A pseudospin-5/2 Bose gas with collision energies 2, 0, 7: bounds for all particle numbers

N bosons share the 6 states of a pseudospin f = 5/2, such as the lowest Landau level of a sphere with 5 vortices. With n_F the number of pairs of total spin F = 1, 3, 5,
H = 2 n₁ + 7 n₅.
Bound the ground-state energy E_N for every N, and the energy per pair e = lim 2E_N/N².

After allowing for any numerical error, bounds are rounded outwards (lower ones down, upper ones up). Gaps and percentages come from the printed numbers.

The energy per pair is linear in the fractions x_F of pairs with each F, and any condensate bounds it from above. In one Zeeman state the x_F are squared Clebsch–Gordan coefficients, and the energies are about 7 for |5/2⟩, 3.889 for |3/2⟩ and 3.848 for |1/2⟩. The lowest has x = (9/35, 4/15, 10/21). Among all superpositions of two Zeeman states, the following have the two lowest interior minima. The state √p |3/2⟩ + √(1 − p) |−3/2⟩ has (35/9) p² + (35/9) (1 − p)² + (1199/315) p(1 − p), which is 3649/1260 ≤ 2.897 at p = 1/2. The state √p |5/2⟩ + √(1 − p) |−3/2⟩ has 7 p² + (35/9) (1 − p)² + (38/21) p(1 − p), which is 2911/1001 ≤ 2.909 at p = 47/143. A search over all 6 amplitudes finds nothing below the best of these, so e ≤ 2.897, with x ≈ (0.129, 0.494, 0.377).

For k = 1, …, 5, the rank-k multipole's square, N + 2 Σ R_k(F) n_F with the 6j symbol R_k(F) = 6{5/2 5/2 F; 5/2 5/2 k}, isn't negative. So G_k = Σ R_k(F) x_F ≥ −1/(N − 1), which tends to 0. Minimizing over the x_F under such conditions bounds e from below. Start from e ≥ 0 at x₃ = 1, and each time impose the violated one that gains most.
1. G₁ = (−31 x₁ − 11 x₃ + 25 x₅)/35 is −11/35 there. Imposing G₁ ≥ 0 gives e ≥ 2.138, at x₃ = 25/36 and x₅ = 11/36. In its place, G₂ (which was −0.41) would give 0.773.
2. G₂ = (46 x₁ − 29 x₃ + 25 x₅)/70 is −5/28 there. Imposing G₂ ≥ 0 gives e ≥ 2.839, at x₁ = 5/42, x₃ = 55/108 and x₅ = 281/756.
All 5 now hold. As Σ x_F = 1,
2 x₁ + 7 x₅ = 2147/756 + (139/36) G₁ + (106/27) G₂,
so for every N, (2147/756) N(N − 1) − (841/108) N ≤ 2E_N ≤ (3649/1260) N(N − 1).

Unrounded, the best condensate has G₁ = 0, G₂ ≈ 0.014, G₃ ≈ 0.19, G₄ ≈ 0.21, G₅ ≈ 0.15. With its energy rounded up to 2.897, the excess of 0.058 over 2.839 comes from the certificate's terms (multiplier times value in the unrounded state), led by (106/27)·0.0143 for G₂ (97%). The other 3% is rounding.

Any q of the bosons have at least the q-particle ground energy, so that energy per pair also bounds e. It can be taken for the plain H, or after subtracting the best multiples of the G_k.
q | levels | e ≥, plain | e ≥, with G_k | gap | time
2 | 3 | 0.000 | 2.839 | 5.5% | <1 ms
3 | 6 | 0.399 | 2.839 | 5.5% | 30 ms
4 | 12 | 1.323 | 2.839 | 5.5% | 50 ms
6 | 32 | 1.890 | 2.839 | 5.5% | 50 ms
8 | 73 | 2.053 | 2.839 | 5.5% | 70 ms
12 | 252 | 2.398 | 2.839 | 5.5% | 0.1 s
Gaps are shares of 83/21 − 2.897, the gain over the mean pair energy. So 2.839 ≤ e ≤ 2.897. With the energy capped at that upper bound, the linear program proves that the optimal condensate has 0.111 ≤ x₁ ≤ 0.129 and a spin per boson, √(8.75 G₁), of at most 0.36.

At finite N, the bounds on E_N are:
N | ≥ (same certificate) | ≥ (linear program at this N) | ≤ (diagonalization) | ≤ (condensate)
9 | 67.1 | 67.1 | 80.1 | 104.3
12 | 140.7 | 140.7 | 158.3 | 191.2
16 | 278.4 | 278.4 | 301.4 | 347.6
24 | 690.3 | 690.3 | 731.4 | 799.4
40 | 2059.4 | 2059.4 | 2148.3 | 2259.0